A correlation in the Ising antiferromagnet on the medial bow-tie lattice

The infinite medial bow-tie lattice has sites A to E in each cell (x,y). The bonds are A–B, A–C, A–D(0,−1), A–E(0,−1), B–C, B–C(−1,0), B–D, C–E, D–E, D–E(−1,0) and their translates, where a bare letter means cell 0. Each site has a spin + or −, and δᵢⱼ is 1 for equal spins and 0 otherwise. The Boltzmann weight has a factor (1/2)^δᵢⱼ for each bond. Up to a shift of the energy's zero, that is H = −ΣJσᵢσⱼ with βJ = −0.347. Bound ⟨δᵢⱼ⟩ on sites A and D(0,−1), averaged over the lattice's symmetries, in any periodic Gibbs state.

Bounds are rounded outwards (lower ones down, upper ones up), and the gaps between them come from the printed numbers.

Averaging over lattice symmetries and reversing all spins keeps a state Gibbs. In a Gibbs state any finite set of free sites has Boltzmann probabilities given its boundary (the Dobrushin–Lanford–Ruelle equations), but the boundary's distribution is unknown. So any quantity's average lies between its least and greatest conditional mean, and terms that average to zero by symmetry may be added to it first. The tables give these conditional means, with one boundary state for each distinct row of means, and in each ⟨X⟩ is the wanted average.

Let site 0 = A be free, with the boundary 1 = B, 2 = C, 3 = D(0,−1), 4 = E(0,−1). Take X = (δ₀₁ + δ₀₂ + δ₀₃ + δ₀₄)/4.
boundary | odds +:− | X
++++ | 1:16 | 1/17
+++− | 1:4 | 7/20
++−− | 1:1 | 1/2
X is least at ++++, so ⟨X⟩ ≥ 1/17. X is greatest at ++−−, so ⟨X⟩ ≤ 1/2.

Let site 0 = B be free, with the boundary 1 = A, 2 = C, 3 = C(−1,0), 4 = D. Take X = δ₀₁ and Y = δ₁₂. By symmetry ⟨X⟩ = ⟨Y⟩.
boundary | odds +:− | X | Y | X − (1/7)(X − Y) | X − (3/13)(X − Y)
++++ | 1:16 | 1/17 | 1 | 0.193 | 0.276
+++− | 1:4 | 1/5 | 1 | 0.314 | 0.385
++−− | 1:1 | 1/2 | 1 | 0.571 | 8/13
+−++ | 1:4 | 1/5 | 0 | 6/35 | 0.154
+−+− | 1:1 | 1/2 | 0 | 0.429 | 0.385
+−−− | 4:1 | 4/5 | 0 | 0.686 | 8/13
X − (1/7)(X − Y) is least at +−++, so ⟨X⟩ ≥ 6/35. X − (3/13)(X − Y) is greatest at ++−− and +−−−, so ⟨X⟩ ≤ 8/13.

Let sites 0 = A and 1 = B be free, with the boundary 2 = C, 3 = D(0,−1), 4 = E(0,−1), 5 = C(−1,0), 6 = D. Take X = δ₀₁, Y = (δ₀₂ + δ₀₃ + δ₀₄)/3 and V = δ₀₂. By symmetry ⟨X⟩ = ⟨Y⟩ and ⟨X⟩ = ⟨V⟩.
boundary | odds ++:+−:−+:−− | X | Y | V | X + (3/11)(X − Y) − (1/8)(X − V) | X − (2/17)(X − Y) − (3/10)(X − V)
+++++ | 1:16:16:64 | 65/97 | 17/97 | 17/97 | 0.743 | 3821/8245
++++− | 1:4:16:16 | 17/37 | 5/37 | 5/37 | 0.507 | 0.324
+++−− | 1:1:16:4 | 5/22 | 1/11 | 1/11 | 0.247 | 0.170
++−++ | 1:16:4:16 | 17/37 | 18/37 | 17/37 | 0.452 | 0.463
++−+− | 1:4:4:4 | 5/13 | 6/13 | 5/13 | 0.364 | 0.394
++−−− | 1:1:4:1 | 2/7 | 3/7 | 2/7 | 0.247 | 0.303
+−−++ | 1:16:1:4 | 5/22 | 9/22 | 17/22 | 119/484 | 0.412
+−−+− | 1:4:1:1 | 2/7 | 3/7 | 5/7 | 0.300 | 0.431
+−−−− | 4:4:4:1 | 5/13 | 6/13 | 8/13 | 0.392 | 0.463
X + (3/11)(X − Y) − (1/8)(X − V) is least at +−−++, so ⟨X⟩ ≥ 119/484. X − (2/17)(X − Y) − (3/10)(X − V) is greatest at +++++, so ⟨X⟩ ≤ 3821/8245.

Let sites 0 = A, 1 = B and 2 = C be free, with the boundary 3 = D(0,−1), 4 = E(0,−1), 5 = C(−1,0), 6 = D, 7 = B(1,0), 8 = E. Take X = (δ₀₁ + δ₀₂)/2, Y = δ₁₂ and V = (δ₃₄ + δ₆₈)/2. By symmetry ⟨Y⟩ = ⟨V⟩.
boundary | odds +++:++−:+−+:+−−:−++:−+−:−−+:−−− | X | Y | V | X − (4/19)(Y − V) | X + (1/17)(Y − V)
++++++ | 1:16:16:64:16:64:64:64 | 29/61 | 29/61 | 1 | 0.586 | 0.445
+++++− | 1:4:16:16:16:16:64:16 | 67/149 | 49/149 | 1/2 | 0.486 | 0.440
++++−+ | 1:4:16:16:16:16:64:16 | 67/149 | 49/149 | 1 | 0.591 | 0.410
++++−− | 1:1:16:4:16:4:64:4 | 19/44 | 5/22 | 1/2 | 0.489 | 0.416
+++−+− | 1:4:4:4:16:16:16:4 | 5/13 | 5/13 | 1 | 0.514 | 0.348
+++−−+ | 1:4:4:4:16:16:16:4 | 5/13 | 5/13 | 1/2 | 0.409 | 0.378
+++−−− | 1:1:4:1:16:4:16:1 | 29/88 | 19/44 | 1 | 0.449 | 0.296
++−+−− | 1:1:4:1:16:4:16:1 | 29/88 | 19/44 | 1/2 | 0.344 | 0.326
++−−−− | 4:4:4:1:64:16:16:1 | 5/22 | 7/11 | 1 | 0.304 | 0.206
+−++++ | 1:16:16:64:4:16:16:16 | 49/149 | 85/149 | 1/2 | 0.314 | 0.333
+−+++− | 1:4:16:16:4:4:16:4 | 5/13 | 5/13 | 0 | 75/247 | 0.407
+−++−− | 1:1:16:4:4:1:16:1 | 19/44 | 5/22 | 0 | 0.384 | 333/748
X − (4/19)(Y − V) is least at +−+++−, so ⟨X⟩ ≥ 75/247. X + (1/17)(Y − V) is greatest at +−++−−, so ⟨X⟩ ≤ 333/748.

Using every such identity gives a linear program for the boundary states' probabilities. Each row below adds one set of free sites, which replaces any that it contains. Gaps are relative to |⟨δᵢⱼ⟩ − 1/2|, the distance from random states, which is 0.111 at the Monte Carlo estimate ⟨δᵢⱼ⟩ ≈ 0.389.
region added | unknowns | ⟨δᵢⱼ⟩ ≥ | ⟨δᵢⱼ⟩ ≤ | gap | time
each single site | 13 | 0.199 | 0.500 | 271% | 0.01 s
A, B | 16 | 0.246 | 0.463 | 195% | 0.01 s
B, C | 26 | 0.303 | 0.451 | 133% | 0.02 s
C(−1,0), B | 46 | 0.303 | 0.443 | 126% | 0.03 s
A, B, C | 40 | 0.303 | 0.431 | 115% | 0.01 s
D(0,−1), A, B | 60 | 0.326 | 0.431 | 95% | 0.02 s
B, C, D, E | 74 | 0.339 | 0.427 | 79% | 0.03 s
B(0,−1), C(0,−1), D(0,−1), E(0,−1), A | 76 | 0.345 | 0.421 | 68% | 0.03 s
A, B, C, D, E, A(0,1) | 84 | 0.347 | 0.421 | 67% | 0.04 s
B, C, D, E, B(1,0), C(1,0), D(1,0) | 192 | 0.363 | 0.416 | 48% | 0.3 s

In row 9, the range is [0.280, 0.449] from one region and its own symmetries alone, the same with identities between single sites and [0.344, 0.421] with those between pairs. With the weight (1/2)^(δᵢⱼ) changed to w^(δᵢⱼ), row 9 gives [0.216, 0.472] at w = 1/5, [0.270, 0.437] at w = 1/3, [0.406, 0.434] at w = 2/3 and [0.445, 0.456] at w = 4/5.